Positive operators on two qubits: is (A + B)² ≥ A²?

X, Y, Z are Pauli matrices, and a string is a product of them. Show that A and B are nonnegative, and decide whether (A + B)² ≥ A², as it would be for numbers.
  (a) A = 5 + 3Z₂ − X₁Z₂ − 2Y₁Y₂; B = 6 − 2X₁ − 3Z₁X₂ + 2X₁Z₂
  (b) A = 7 − 4Z₂ + X₁Z₂ − 3Y₁Y₂; B = 8 − X₁ + 4Z₁X₂ + 3X₁Z₂
  (c) A = 7 − 4Z₂ − X₁Z₂ − 4Y₁Y₂; B = 7 − X₁ − 3Z₁X₂ − 2X₁Z₂
  (d) A = 6 − Z₂ + X₁Z₂ − 4Y₁Y₂; B = 6 + 4X₁ − 3Z₁X₂ − X₁Z₂

Bounds are rounded outwards (lower ones down, upper ones up).

(a) A sum Σ aP of mutually anticommuting strings squares to Σ a², so it is at least −√(Σ a²). Splitting the terms into such groups,
  3Z₂ − 2Y₁Y₂ ≥ −√(9 + 4) = −√13
  −X₁Z₂ ≥ −1
and A ≥ 4 − √13 ≥ 0.39. Likewise
  −2X₁ − 3Z₁X₂ ≥ −√(4 + 9) = −√13
  2X₁Z₂ ≥ −2
and B ≥ 4 − √13 ≥ 0.39. If A and B commuted, that would settle it. But AB − BA = −26iZ₁Y₂.

Anticommuting pairs drop out of the symmetric product: AB + BA = 56 + 8X₁Z₂ − 8X₁ + 40Z₂ − 18Y₁Y₂ − 38Z₁X₂, and B² = 53 − 8Z₂ − 24X₁ − 12Y₁Y₂ − 36Z₁X₂ + 24X₁Z₂. The question is whether M = (A + B)² − A² = AB + BA + B² = 109 + 2H is nonnegative, where H = 16X₁Z₂ − 16X₁ + 16Z₂ − 15Y₁Y₂ − 37Z₁X₂.

Take the state (unnormalized, with Z = 1 on ↑):
  |↑↑⟩ + 3|↑↓⟩ − |↓↑⟩ + 3|↓↓⟩ on sites 1 and 2, with ⟨X₁⟩ = 4/5, ⟨Z₂⟩ = −4/5, ⟨X₁Z₂⟩ = −1, ⟨Y₁Y₂⟩ = −3/5, ⟨Z₁X₂⟩ = 3/5
This gives ⟨H⟩ = 16·(−1) − 16·(4/5) + 16·(−4/5) − 15·(−3/5) − 37·(3/5) = −274/5 = −54.8. Then ⟨M⟩ = 109 + 2·(−54.8) = −0.6, so the inequality is false. M's least eigenvalue (uncertified) is about −0.666.

(b) Grouping the terms,
  −4Z₂ − 3Y₁Y₂ ≥ −√(16 + 9) = −5
  X₁Z₂ ≥ −1
and A ≥ 1. Likewise
  −X₁ + 4Z₁X₂ ≥ −√(1 + 16) = −√17
  3X₁Z₂ ≥ −3
and B ≥ 5 − √17 ≥ 0.87. But AB − BA = −38iZ₁Y₂.

Now AB + BA = 118 + 42X₁Z₂ − 38X₁ − 66Z₂ − 40Y₁Y₂ + 38Z₁X₂, and B² = 90 − 6Z₂ − 16X₁ + 24Y₁Y₂ + 64Z₁X₂ + 48X₁Z₂. The question is whether M = AB + BA + B² = 208 + 2H is nonnegative, where H = 45X₁Z₂ − 27X₁ − 36Z₂ − 8Y₁Y₂ + 51Z₁X₂.

Take the state:
  6|↑↑⟩ − 5|↑↓⟩ − 6|↓↑⟩ − 5|↓↓⟩ on sites 1 and 2, with ⟨X₁⟩ = −11/61, ⟨Z₂⟩ = 11/61, ⟨X₁Z₂⟩ = −1, ⟨Y₁Y₂⟩ = 60/61, ⟨Z₁X₂⟩ = −60/61
This gives ⟨H⟩ = 45·(−1) − 27·(−11/61) − 36·(11/61) − 8·(60/61) + 51·(−60/61) = −6384/61 ≤ −104.6557. Then ⟨M⟩ = 208 + 2·(−6384/61) = −80/61 ≤ −1.3114, so the inequality is false. M's least eigenvalue is about −1.365.

(c) Grouping the terms,
  −4Z₂ − 4Y₁Y₂ ≥ −√(16 + 16) = −4√2
  −X₁Z₂ ≥ −1
and A ≥ 6 − 4√2 ≥ 0.34. Likewise
  −X₁ − 3Z₁X₂ ≥ −√(1 + 9) = −√10
  −2X₁Z₂ ≥ −2
and B ≥ 5 − √10 ≥ 1.83. But AB − BA = 16iZ₁Y₂.

Now AB + BA = 102 − 10X₁Z₂ + 2X₁ − 54Z₂ − 50Y₁Y₂ − 26Z₁X₂, and B² = 63 + 4Z₂ − 14X₁ + 12Y₁Y₂ − 42Z₁X₂ − 28X₁Z₂. The question is whether M = AB + BA + B² = 165 + 2H is nonnegative, where H = −19X₁Z₂ − 6X₁ − 25Z₂ − 19Y₁Y₂ − 34Z₁X₂.

Grouping again,
  −6X₁ − 19Y₁Y₂ ≥ −√(36 + 361) = −√397
  −34Z₁X₂ − 25Z₂ ≥ −√(1156 + 625) = −√1781
  −19X₁Z₂ ≥ −19
So M ≥ 127 − 2√397 − 2√1781 ≥ 2.746, and here the inequality holds. M's least eigenvalue is about 4.199.

(d) Grouping the terms,
  −Z₂ − 4Y₁Y₂ ≥ −√(1 + 16) = −√17
  X₁Z₂ ≥ −1
and A ≥ 5 − √17 ≥ 0.87. Likewise
  4X₁ − 3Z₁X₂ ≥ −√(16 + 9) = −5
  −X₁Z₂ ≥ −1
and B ≥ 0. But AB − BA = 38iZ₁Y₂.

Now AB + BA = 70 + 16X₁Z₂ + 50X₁ − 4Z₂ − 54Y₁Y₂ − 28Z₁X₂, and B² = 62 − 8Z₂ + 48X₁ + 6Y₁Y₂ − 36Z₁X₂ − 12X₁Z₂. The question is whether M = AB + BA + B² = 132 + 2H is nonnegative, where H = 2X₁Z₂ + 49X₁ − 6Z₂ − 24Y₁Y₂ − 32Z₁X₂.

Take the state:
  |↑↑⟩ + 2|↑↓⟩ + |↓↑⟩ − 2|↓↓⟩ on sites 1 and 2, with ⟨X₁⟩ = ⟨Z₂⟩ = −3/5, ⟨X₁Z₂⟩ = 1, ⟨Y₁Y₂⟩ = ⟨Z₁X₂⟩ = 4/5
This gives ⟨H⟩ = 2 + 49·(−3/5) − 6·(−3/5) − 24·(4/5) − 32·(4/5) = −343/5 = −68.6. Then ⟨M⟩ = 132 + 2·(−68.6) = −5.2, so the inequality is false. M's least eigenvalue is about −5.209.